Which operators carry a lower bound: 5 electrons in 6 orbitals of BeF at 3.35 Å

BeF, with its nuclei 3.35 Å apart along z. We keep 5 electrons in 6 localized ROHF/cc-pVDZ orbitals of the doublet, and freeze the other 8. Filled in the mean field: 1 = px(F), 2 = s(Be). Half filled: 3 = pz(F). Empty: 4 = px(Be), 5 = py(Be), 6 = pz(Be).

Let a_p and b_p remove an up and a down electron from orbital p, and E_pq = a_p†a_q + b_p†b_q. Then H = Σ h_pq E_pq + ½ Σ (pq|rs) (E_pq E_rs − δ_qr E_ps) is defined by these rounded integrals, with h_pq = h_qp and (pq|rs) = (qp|rs) = (rs|pq). Any others are set to zero. That can drop small repulsion integrals, apart from their mean field, which we add to h. With that and the rounding, this H is only a model of the active space. Energies are in millihartree.
h11 = −2742, h22 = −1135, h33 = −2763, h44 = −968, h55 = −968, h66 = −1023, h14 = 20, h23 = 115, h26 = −107, h36 = −54
(11|11) = 919, (11|22) = 159, (11|33) = 836, (11|44) = 150, (11|55) = 150, (11|66) = 169, (22|22) = 343, (22|33) = 163, (22|44) = 341, (22|55) = 341, (22|66) = 342, (33|33) = 938, (33|44) = 154, (33|55) = 154, (33|66) = 175, (44|44) = 365, (44|55) = 327, (44|66) = 328, (55|55) = 365, (55|66) = 328, (66|66) = 367
(13|13) = 46, (23|23) = 4, (24|24) = 73, (25|25) = 73, (26|26) = 73, (36|36) = 2, (45|45) = 19, (46|46) = 19, (56|56) = 19
(11|14) = −10, (11|23) = −42, (11|26) = 34, (11|36) = 30, (22|23) = 13, (22|26) = 2, (22|36) = −4, (33|14) = −9, (33|23) = −47, (33|26) = 36, (33|36) = 35, (44|23) = 14, (44|36) = −4, (55|23) = 14, (55|36) = −4, (66|23) = 11, (66|36) = −5
(12|13) = −3, (13|16) = 2, (23|26) = −4, (23|36) = −2, (24|34) = 6, (25|35) = 6, (26|36) = 5

E₀ is the lowest energy of this finite-basis H for 5 electrons with total spin 1/2. ⟨H⟩ is linear in the moments γ_pq = ⟨E_pq⟩ and Γ(pq|rs) = ⟨E_pq E_rs⟩ − δ_qr γ_ps, the spin-free one- and two-electron reduced density matrices (RDMs). As H is real, we can take the state to be real, with γ_pq = γ_qp and Γ(pq|rs) = Γ(rs|pq) = Γ(qp|sr). Minimizing ⟨H⟩ over all values of the moments that meet a chosen set of necessary conditions is a semidefinite program, and gives a lower bound (the variational 2-RDM method, or bootstrap).

Our operators are the excitations E_pq, the triplet excitations M_pq = √6 b_p†a_q, the singlet pairs S_pq = b_q a_p + b_p a_q, the triplet pairs T_pq = √6 a_q a_p, the hole pairs S† and T†, and c_p = √2 a_p and c†. The square roots only clear fractions. Averaging a state over all directions of its spin leaves γ and Γ unchanged, so we always do so, for trial states too. Then γ and Γ determine the averages of our operators' products. Normal ordering gives
⟨E_pq†E_rs⟩ = δ_pr γ_qs + Γ(qp|rs)
⟨M_pq†M_rs⟩ = 3δ_pr γ_qs − Γ(qp|rs) − 2Γ(qs|rp)
⟨S_pq†S_rs⟩ = Γ(pr|qs) + Γ(ps|qr)
⟨T_pq†T_rs⟩ = Γ(pr|qs) − Γ(ps|qr)
For holes, add 2δ_pq w_rs + 2δ_rs w_pq − δ_ps w_rq − δ_rq w_ps to each Γ(pq|rs), where w = δ − γ.

The N-representability conditions that we impose are:
- Sum rules, two for the number of electrons and one for the total spin: Σ γ_pp = 5, Σ_r Γ(pq|rr) = 4γ_pq and Σ Γ(pq|qp) = −4.
- Box bounds: 0 ≤ γ_pp ≤ 2, 0 ≤ Γ(pp|qq) ≤ 4, and any other γ is within ±1 and Γ within ±2.
- ⟨A†A⟩ ≥ 0 for each single operator A above.
- The square O†O has ⟨O†O⟩ ≥ 0 for every real combination O of the operators in a chosen basis, so that their moment matrix ⟨A†B⟩ is positive semidefinite. It has a block for each type of operator, and the constant 1 counts as type E. Complete blocks give the P (S, T), Q (S†, T†) and G (E, M) conditions.

This H is small enough to diagonalize, so we do that first. To make a trial state, we take the main kets of the exact lowest state, and optimize and round their amplitudes. This trial state, which we don't normalize, gives an upper bound. In its kets, pq creates the singlet pair a_p†b_q† + a_q†b_p†, pp creates a_p†b_p†, and a lone p creates a_p†.
ψ = 200|11 22 3⟩ − 38|11 44 3⟩ − 38|11 55 3⟩ − 38|11 66 3⟩ − 4|11 33 6⟩ + 3|11 44 2⟩ + 3|11 55 2⟩ + 3|11 66 2⟩
Its energy is U ≈ −6713.111, and its correlation energy, counted from its first ket, is 42. The orbitals hold 2.00, 1.80, 1.00, 0.07, 0.07 and 0.07 electrons, each rounded separately. By the gap we mean U minus the lower bound, and by a gain or loss a rise or fall of the lower bound. We also use E₀ to judge our progress and decide when to stop.

We start with all 157 operators in the basis. The bound is then −6713.279, and the gap is 0.168. Adding the T1 and T2 conditions as well, ⟨O†O + OO†⟩ ≥ 0 for every cubic O, would leave 0.088. The question is which of our operators the bound needs, if we let the gap grow to a limit of about 19. Choices are made before rounding, and ties or very near ties are broken arbitrarily. Gains, losses and computed bounds follow from the rounded gaps, so a very small gain or loss shows as zero. Moments, matrix entries, weights and other diagnostics are each rounded from unrounded values, so they can disagree in the last digits, or show as zero when small. Numbers are computed in floating point unless they are called proved. Proved bounds are rounded outwards, and the windows between them come from the printed numbers, as do percentages. By the minimizer we mean the optimal moments, taken near their analytic centre if they aren't unique.

Leaving aside the smallest blocks:
block | operators | gap without it | gap with no other block
E | 37 | 213.5 | 59.8
M | 36 | 1.027 | 598
S | 21 | 15.75 | 1349
S† | 21 | 23.62 | 1140
T | 15 | 0.168 | 2831
T† | 15 | 0.861 | 2254

The dual solution is a certificate: it writes ⟨H⟩ as the bound plus nonnegative terms, such as weighted squares. A term's slack is its value in ψ, so the slacks add up to the gap and show where the bound, or ψ, falls short. In a tight certificate, an operator's square can therefore have a large weight only if the operator nearly annihilates ψ. A certificate's split into squares isn't unique, so squares that we quote in different places can come from different splits.

These are some of the certificate's main squares:
weight | operator | slack
294 | E44 + E22 + E66 − 1.97 + … | 0.03
52 | S55 + 0.27 S22 + 0.22 S44 + 0.2 S66 + … | 0.002
43 | E25 + 0.4 E56 − 0.39 E65 + 0.19 E52 + … | 0.001
42 | E24 + 0.36 E46 − 0.36 E64 + 0.19 E42 + … | 0.002
40 | S44 + 0.27 S66 + 0.24 S22 + 0.04 S23 + … | 0.001
30 | M26 + 0.47 M66 − 0.25 M55 − 0.25 M44 + … | 0.09
27 | E26 + 0.19 E62 + 0.05 E33 − 0.06 + … | 0.004
To see why S55 and S22 go together, note that S55|11 55 3⟩ = S22|11 22 3⟩. These kets have amplitudes −38 and 200 in ψ, so they cancel in S55 + 0.19 S22. Its square averages to 0.0008 in ψ, against 0.13 for S55 alone.
Note that E25|11 55 3⟩ = E52|11 22 3⟩. These kets have amplitudes −38 and 200 in ψ, so they cancel in E25 + 0.19 E52. Its square averages to 0.00022 in ψ, against 0.065 for E25 alone.
Note that E24|11 44 3⟩ = E42|11 22 3⟩. These kets have amplitudes −38 and 200 in ψ, so they cancel in E24 + 0.19 E42. Its square averages to 0.00022 in ψ, against 0.065 for E24 alone.

We first remove the whole of blocks T, c and c†, which leaves a gap of 0.168. We then try removing each operator in turn, and drop E11, E15, E21, E31, E45, E51, E54, E61, M11, M12, M14, M15, M21, M22, M23, M25, M31, M35, M36, M41, M44, M45, M51, M52, M53, M54, M56, M61, M65, S11, S12, S13, S14, S15, S16, S45, S46, S56, S15†, S16†, S25†, S26†, S34†, S35†, S44†, S45†, S46†, S55†, S56†, S66†, T14†, T15†, T23†, T25†, T26†, T34†, T35†, T36†, T45†, T46† and T56†, which add little. That leaves a gap of 0.259. From here we remove one operator at a time. Removing an operator is like adding an infinite ε to its diagonal entry in the moment matrix. As ε grows, the bound falls at the rate Z, the operator's diagonal entry in the certificate's Gram matrix. But Z shrinks as other operators take over, at first over the range r = −Z/(dZ/dε). So Zr is a rough guide to the loss. It is usually too low, and far too low if the others can't take over fully. One extra solve gives Z and r for every operator, from the interior-point solver's Hessian on the central path at a barrier weight of gap/200. The first time, we try every removal by solving again. After that we try the four with the least Zr, five at random, and those that lost least when last tried. We take the one that loses least, and the tables show it with a random sample of the others that we tried.

Next we remove these, with the gap after each: M43 → 0.272; E43 → 0.285; E53 → 0.301; M24 → 0.317; M42 → 0.317; E56 → 0.329; E65 → 0.331; M55 → 0.351; M63 → 0.372; E13 → 0.417; M13 → 0.423; M16 → 0.429; M34 → 0.442; M46 → 0.442; M64 → 0.442; E46 → 0.447; E64 → 0.447; S24† → 0.480; T24† → 0.480.

With 50 operators left, the gap is 0.480. We try 10 removals, and show 7.
operator | Z | r | Zr | loss
1 | 1201 | 0.0063 | 7.6 | 116.4
E12 | 0.56 | 0.0094 | 0.005 | 0.133
E16 | 1.6 | 0.0033 | 0.005 | 0.133
E34 | 0.74 | 0.0089 | 0.007 | 0.240
M32 | 0.014 | 2.8 | 0.039 | 0.056
S44 | 67 | 0.086 | 5.8 | 90.2
T16† | 0.053 | 2.5 | 0.13 | 8.20
We remove M32, which moves an electron from s(Be) to pz(F) and flips its spin.
The new minimizer has Γ(23|36) = 0.08 (0.00 in ψ; coefficient −4 in ⟨H⟩, counting every term with this moment). For A = M26, B = M62, C = M32 and D = M33,
⟨A†A⟩ = 3γ66 − 2Γ(22|66) − Γ(26|62) = 0.1989
⟨A†B⟩ = −3Γ(26|26) = 1.0242, ⟨B†B⟩ = 3γ22 − 2Γ(22|66) − Γ(26|62) = 5.399
⟨A†C⟩ = −3Γ(23|26) = −0.089, ⟨B†C⟩ = −2Γ(22|36) − Γ(23|62) = 0.04, ⟨C†C⟩ = 3γ22 − 2Γ(22|33) − Γ(23|32) = 2.72
⟨A†D⟩ = −2Γ(23|36) − Γ(26|33) = −0.141, ⟨B†D⟩ = −2Γ(23|36) − Γ(26|33) = −0.14, ⟨C†D⟩ = 3γ23 − 3Γ(23|33) = 0.00, ⟨D†D⟩ = 3γ33 − 3Γ(33|33) = 2.80
So O = A − 0.19B + 0.04C + 0.04D has ⟨O†O⟩ = −0.0034, against 0.0065 in ψ.

Next we remove these, with the gap after each: S14† → 0.620; S36 → 0.704.

With 47 operators left, the gap is 0.704. We try 9 removals, and show 6.
operator | Z | r | Zr | loss
E12 | 0.37 | 0.021 | 0.008 | 0.156
E16 | 1.8 | 0.0047 | 0.008 | 0.156
M66 | 7.9 | 0.0040 | 0.032 | 0.114
S55 | 69 | 0.12 | 8.3 | 90.3
S11† | 57 | 0.0013 | 0.074 | 112.0
S22† | 0.11 | 0.51 | 0.056 | 1.154
We remove M66, which flips the spin in pz(Be). That makes M62 matter more: its loss rises from 0.443 to 0.598.
The new minimizer has Γ(36|63) = 0.06 (−0.03 in ψ; coefficient 2 in ⟨H⟩). For A = M66 and B = M33,
⟨A†A⟩ = 3γ66 − 3Γ(66|66) = 0
⟨A†B⟩ = −Γ(33|66) − 2Γ(36|63) = −0.181, ⟨B†B⟩ = 3γ33 − 3Γ(33|33) = 2.62
So O = A + 0.1B has ⟨O†O⟩ = −0.010, against 0.031 in ψ.

With 46 operators left, the gap is 0.818. We try 9 removals, and show 8.
operator | Z | r | Zr | loss
E12 | 0.33 | 0.026 | 0.009 | 0.146
E16 | 1.8 | 0.0052 | 0.009 | 0.146
E26 | 65 | 0.0068 | 0.44 | 23.60
E34 | 1.4 | 0.0081 | 0.011 | 0.295
E35 | 1.3 | 0.0086 | 0.011 | 0.297
E63 | 0.057 | 1.0 | 0.057 | 0.259
M62 | 0.76 | 0.41 | 0.31 | 0.598
S13† | 98 | 0.00064 | 0.063 | 1.183
We remove E12, which moves an electron from s(Be) to px(F).
The new minimizer has Γ(12|61) = −0.35 (0.00 in ψ; coefficient 0 in ⟨H⟩), γ22 = 1.80, γ26 = 0.00, γ66 = 0.07, Γ(12|21) = −1.80 and Γ(16|61) = −0.07. For O = E12 + E16,
⟨O†O⟩ = [γ22 + Γ(12|21)] + [γ66 + Γ(16|61)] + 2[γ26 + Γ(12|61)] = 0.00 + 0.00 − 0.70 = −0.70, against 0 in ψ.

Next we remove E16, which leaves a gap of 0.964.

With 44 operators left, the gap is 0.964. We try 10 removals, and show 5.
operator | Z | r | Zr | loss
E34 | 1.6 | 0.0077 | 0.012 | 0.246
E41 | 0.0078 | 4.8 | 0.037 | 0.433
E42 | 1.2 | 0.24 | 0.29 | 0.435
E63 | 0.058 | 1.0 | 0.058 | 0.259
S34 | 0.47 | 0.27 | 0.13 | 0.820
We remove E34, which moves an electron from px(Be) to pz(F).
The new minimizer has Γ(24|43) = −0.074 (0.00 in ψ; coefficient 12 in ⟨H⟩), Γ(34|43) = −0.069 (−0.03 in ψ; coefficient 0 in ⟨H⟩), γ44 = 0.069 and Γ(24|42) = 0.00. For O = E34 + 0.6 E24,
⟨O†O⟩ = [γ44 + Γ(34|43)] + 0.36[γ44 + Γ(24|42)] + 1.2Γ(24|43) = 0.000 + 0.025 − 0.089 = −0.064, against 0.060 in ψ.

With 43 operators left, the gap is 1.210. We try 10 removals, and show 8.
operator | Z | r | Zr | loss
E35 | 1.3 | 0.010 | 0.013 | 0.045
E36 | 5.6 | 1.6 | 9.0 | 66.8
E41 | 0.0087 | 4.2 | 0.037 | 0.423
E63 | 0.043 | 1.1 | 0.047 | 0.190
S33 | 0.051 | 2.7 | 0.14 | 0.788
S35 | 0.71 | 0.27 | 0.19 | 1.008
S12† | 2.2 | 0.017 | 0.037 | 0.868
T13† | 78 | 0.055 | 4.3 | 8.56
We remove E35, which moves an electron from py(Be) to pz(F).
The new minimizer has Γ(25|53) = −0.05 (0.00 in ψ; coefficient 12 in ⟨H⟩) and Γ(35|53) = −0.07 (−0.03 in ψ; coefficient 0 in ⟨H⟩). For A = E25, B = E35 and C = E52,
⟨A†A⟩ = γ55 + Γ(25|52) = 0.07
⟨A†B⟩ = Γ(25|53) = −0.050, ⟨B†B⟩ = γ55 + Γ(35|53) = 0
⟨A†C⟩ = Γ(25|25) = −0.35, ⟨B†C⟩ = Γ(25|35) = −0.01, ⟨C†C⟩ = γ22 + Γ(25|52) = 1.79
So O = A + B + 0.2C has ⟨O†O⟩ = −0.10, against 0.033 in ψ.

Next we remove E63, which leaves a gap of 1.434.

With 41 operators left, the gap is 1.434. We try 12 removals, and show 8.
operator | Z | r | Zr | loss
E25 | 22 | 0.0064 | 0.14 | 0.193
M62 | 0.73 | 0.48 | 0.35 | 0.559
S34 | 0.85 | 0.31 | 0.26 | 25.12
S55 | 71 | 0.078 | 5.5 | 111.3
S12† | 2.2 | 0.018 | 0.040 | 1.013
S13† | 86 | 0.00049 | 0.042 | 1.013
S22† | 0.024 | 0.50 | 0.012 | 0.852
S33† | 69 | 0.0065 | 0.45 | 93.8
We remove E25, which moves an electron from py(Be) to s(Be).
The new minimizer has Γ(25|52) = −0.021 (0.000 in ψ; coefficient 73 in ⟨H⟩), γ22 = 1.79, γ55 = 0.069 and Γ(25|25) = −0.345. For O = E25 + 0.2 E52,
⟨O†O⟩ = [γ55 + Γ(25|52)] + 0.04[γ22 + Γ(25|52)] + 0.4Γ(25|25) = 0.0480 + 0.0708 − 0.1380 = −0.0192, against 0.0004 in ψ.

Next we remove these, with the gap after each: E52 → 1.627; E24 → 1.633; E42 → 1.633.

With 37 operators left, the gap is 1.633. We try 13 removals, and show 8.
operator | Z | r | Zr | loss
E41 | 0.027 | 4.8 | 0.13 | 0.386
E62 | 1.8 | 0.34 | 0.61 | 2.24
M33 | 0.036 | 5.0 | 0.18 | 0.391
S25 | 64 | 0.0044 | 0.28 | 25.66
S11† | 50 | 0.0017 | 0.085 | 112.0
S12† | 2.4 | 0.021 | 0.050 | 1.225
S13† | 80 | 0.00064 | 0.051 | 1.225
S22† | 0.12 | 0.43 | 0.052 | 0.906
We remove E41, which moves an electron from px(F) to px(Be). That makes E14 matter more: its loss rises from 19.20 to 115.3.
The new minimizer has γ14 = −0.283 (0.00 in ψ; coefficient 40 in ⟨H⟩), Γ(14|44) = −0.084 (0.00 in ψ; coefficient 0 in ⟨H⟩), γ11 = 1.77, γ44 = 0.071, Γ(14|14) = 0, Γ(14|41) = 0.049 and Γ(44|44) = 0.071. For O = E14 + 0.8 E44 + 0.2 E41 + 0.3,
⟨O†O⟩ = [γ44 + Γ(14|41)] + 0.64[γ44 + Γ(44|44)] + 0.04[γ11 + Γ(14|41)] + 0.09 + 1.6Γ(14|44) + 0.4Γ(14|14) + 0.72γ14 + 0.32[γ14 + Γ(14|44)] + 0.48γ44 = 0.374 (diagonal) − 0.422 (cross terms) = −0.048, against 0.28 in ψ.

With 36 operators left, the gap is 2.019. We try 12 removals, and show 8.
operator | Z | r | Zr | loss
E44 | 282 | 0.66 | 186 | 515
M26 | 17 | 0.019 | 0.32 | 0.349
M33 | 0.039 | 4.3 | 0.17 | 0.303
M62 | 0.63 | 0.43 | 0.27 | 0.349
S26 | 47 | 0.011 | 0.52 | 0.626
S11† | 47 | 0.0016 | 0.075 | 112.0
S12† | 2.6 | 0.018 | 0.047 | 1.12
T13† | 70 | 0.10 | 7.0 | 9.64
We remove M33, which flips the spin in pz(F).
The new minimizer has Γ(23|36) = 0.227 (0.00 in ψ; coefficient −4 in ⟨H⟩), Γ(33|33) = 0.45 (0.00 in ψ), γ22 = 1.79, γ33 = 1.23, γ66 = 0.066, Γ(22|66) = 0.003, Γ(26|26) = −0.338, Γ(26|33) = 0.00 and Γ(26|62) = 0.001. For O = M26 + 0.2 M33 − 0.2 M62,
⟨O†O⟩ = [3γ66 − 2Γ(22|66) − Γ(26|62)] + 0.04[3γ33 − 3Γ(33|33)] + 0.04[3γ22 − 2Γ(22|66) − Γ(26|62)] − 0.32[2Γ(23|36) + Γ(26|33)] + 1.2Γ(26|26) = 0.191 + 0.094 + 0.215 − 0.145 − 0.406 = −0.051, against 0.12 in ψ.

With 35 operators left, the gap is 2.322. We try 11 removals, and show 6.
operator | Z | r | Zr | loss
E22 | 326 | 0.47 | 153 | 351
E36 | 7.6 | 0.53 | 4.0 | 172.2
M26 | 13 | 0.010 | 0.13 | 0.046
S23 | 0.39 | 6.5 | 2.5 | 50.7
S11† | 47 | 0.0020 | 0.094 | 112.0
T13† | 68 | 0.079 | 5.4 | 9.49
We remove M26, which moves an electron from pz(Be) to s(Be) and flips its spin.
The new minimizer has Γ(22|66) = 0.009 (0.000 in ψ). For A = M26 and B = M62,
⟨A†A⟩ = 3γ66 − 2Γ(22|66) − Γ(26|62) = 0.176
⟨A†B⟩ = −3Γ(26|26) = 1.006, ⟨B†B⟩ = 3γ22 − 2Γ(22|66) − Γ(26|62) = 5.36
So O = A − 0.2B has ⟨O†O⟩ = −0.012, against 0.0023 in ψ.

Next we remove M62, which leaves a gap of 2.368.

With 33 operators left, the gap is 2.368. We try 11 removals, and show 6.
operator | Z | r | Zr | loss
E23 | 4.6 | 0.44 | 2.0 | 5.87
S26 | 19 | 0.025 | 0.48 | 0.346
S11† | 47 | 0.0020 | 0.094 | 112.0
S12† | 3.3 | 0.014 | 0.046 | 1.09
S22† | 0.11 | 0.66 | 0.073 | 0.71
T12† | 0.69 | 0.29 | 0.20 | 0.342
We remove T12†, which puts a triplet pair into px(F) and s(Be).
The new minimizer has γ33 = 1.27 (1.00 in ψ). For A = T13† and B = T12†,
⟨A†A⟩ = 6 − 3γ11 − 3γ33 + Γ(11|33) − Γ(13|31) = 0.001
⟨A†B⟩ = −3γ23 + Γ(11|23) − Γ(12|31) = 0.085, ⟨B†B⟩ = 6 − 3γ11 − 3γ22 + Γ(11|22) − Γ(12|21) = 0.36
So O = A − 0.2B has ⟨O†O⟩ = −0.019, against 0 in ψ.

With 32 operators left, the gap is 2.710. We try 11 removals, and show 7.
operator | Z | r | Zr | loss
E23 | 7.1 | 4.2 | 30 | 45.1
E32 | 0.46 | 1.4 | 0.64 | 4.05
S33 | 0.11 | 3.1 | 0.34 | 4.57
S35 | 0.79 | 0.17 | 0.13 | 25.89
S13† | 60 | 0.00050 | 0.030 | 11.91
S22† | 0.34 | 0.93 | 0.32 | 0.70
S33† | 46 | 0.0018 | 0.083 | 94.1
We remove S22†, which puts a singlet pair into s(Be).
The new minimizer has Γ(23|23) = −0.32 (0.00 in ψ; coefficient 4 in ⟨H⟩), γ33 = 1.23 (1.00 in ψ), γ22 = 1.78, Γ(22|22) = 1.72 and Γ(33|33) = 0.46. For O = S33† + 0.8 S22†,
⟨O†O⟩ = [4 − 4γ33 + 2Γ(33|33)] + 0.64[4 − 4γ22 + 2Γ(22|22)] + 3.2Γ(23|23) = 0.00 + 0.20 − 1.02 = −0.82, against 0.25 in ψ.

Next we remove S26, which leaves a gap of 4.66.

With 30 operators left, the gap is 4.66. We try 12 removals, and show 6.
operator | Z | r | Zr | loss
E62 | 2.9 | 0.54 | 1.6 | 3.04
E66 | 331 | 0.22 | 73 | 746
S25 | 58 | 0.0043 | 0.25 | 25.19
S33 | 0.025 | 1.6 | 0.040 | 4.16
S12† | 3.7 | 0.013 | 0.048 | 11.61
S36† | 0.082 | 0.60 | 0.049 | 8.03
We remove E62, which moves an electron from s(Be) to pz(Be). That makes S22 matter more: its loss rises from 274.3 to 390.
The new minimizer has Γ(26|63) = 0.091 (0.00 in ψ; coefficient 10 in ⟨H⟩), Γ(26|62) = −0.035 (0.000 in ψ; coefficient 73 in ⟨H⟩), γ22 = 1.76, γ66 = 0.090, Γ(26|26) = −0.38, Γ(26|36) = −0.01 and Γ(36|63) = 0.09. For O = E26 − 0.4 E36 + 0.2 E62,
⟨O†O⟩ = [γ66 + Γ(26|62)] + 0.16[γ66 + Γ(36|63)] + 0.04[γ22 + Γ(26|62)] − 0.8Γ(26|63) + 0.4Γ(26|26) − 0.16Γ(26|36) = 0.055 + 0.029 + 0.069 − 0.073 − 0.152 + 0.002 = −0.070, against 0.0061 in ψ.

With 29 operators left, the gap is 7.70. We try 7 removals, and show 6.
operator | Z | r | Zr | loss
E33 | 1.1 | 0.40 | 0.44 | 7.91
S24 | 56 | 0.0055 | 0.31 | 24.9
S33 | 0.031 | 1.7 | 0.053 | 4.15
S12† | 3.9 | 0.021 | 0.082 | 11.72
S13† | 54 | 0.0015 | 0.081 | 11.72
S36† | 0.10 | 0.72 | 0.072 | 8.00
We remove S33, which takes a singlet pair from pz(F).
The new minimizer has Γ(36|36) = −2 (0.00 in ψ; coefficient 2 in ⟨H⟩), Γ(33|33) = 0.55 and Γ(66|66) = 0.09. For O = S66 + 0.9 S33,
⟨O†O⟩ = 2Γ(66|66) + 1.62Γ(33|33) + 3.6Γ(36|36) = 0.18 + 0.89 − 7.20 = −6.13, against 0.13 in ψ.

Every removal that we try now would take the gap past our limit, so we stop. A check of all the removals shows that the cheapest, of E33, would raise it to 19.81. We end with these 28 operators, for which the bound is −6724.96 and the gap is 11.85:
Block E: 1, E14, E22, E23, E26, E32, E33, E36, E44, E55, E66
Block S: S22, S23, S24, S25, S34, S35, S44, S55, S66
Block S†: S11†, S12†, S13†, S23†, S33†, S36†
Block T†: T13†, T16†

Losses don't add. Two operators that can stand in for each other lose more together than the sum, and two that need each other lose less. We try a random 40 of the 215 pairs that share an orbital or a block. These are the three that lose most relative to the sum, the two that lose least, and one more at random:
A | B | without A | without B | without both
E22 | E66 | 670 | 759 | 843
E23 | E32 | 80.8 | 27.2 | 334
E26 | S23† | 374 | 13.33 | 545
E36 | T13† | 179.4 | 9.16 | 232.8
S25 | S35 | 24.8 | 24.8 | 24.8
S11† | T13† | 111.9 | 9.16 | 121.1

For comparison, a greedy search upwards from an empty basis picks these, with the gap after each: M32, M33 and M36 → 2169; M12, M13 and M16 → 1722; T12† and T13† → 1537; M31 → 1475; S22 and S44 → 1373; S55 and S66 → 1021; S23 → 967; M34 → 927; T13 and T16 → 851; M11 and M14 → 773; M26 → 714; M22 → 684; M23 → 633; M63 → 584; M66 → 553; S11† and S33† → 505; M44 → 487; M55 → 438.

The sum-of-squares certificate for the conditions that we chose, rounded to rational numbers and verified in exact arithmetic, proves E₀ ≥ −6724.97. These are some of its main squares:
weight | operator | slack
343 | E22 + 0.94 E55 + 0.94 E66 − 1.99 + … | 1.0
80 | S55 + 0.23 S22 + 0.06 S44 + 0.06 S66 + … | 0.1
79 | S44 + 0.22 S22 + 0.06 S66 + 0.04 S23 | 0.1
69 | S66 + 0.24 S22 + 0.03 S23 | 0.5
66 | S33† + 0.17 S11† − 0.07 S23† + … | 0.1
16 | E26 − 0.25 E44 − 0.25 E66 − 0.24 E55 + … | 2.1
Note that S44|11 44 3⟩ = S22|11 22 3⟩. These kets have amplitudes −38 and 200 in ψ, so they cancel in S44 + 0.19 S22. Its square averages to 0.0008 in ψ, against 0.13 for S44 alone.

With the trial state, we have proved −6724.97 ≤ E₀ ≤ −6713.11, a window of 11.86, or 28% of ψ's correlation energy. Our earlier diagonalization gave E₀ ≈ −6713.19, so the lower bound is off by 11.78 and the upper by 0.08.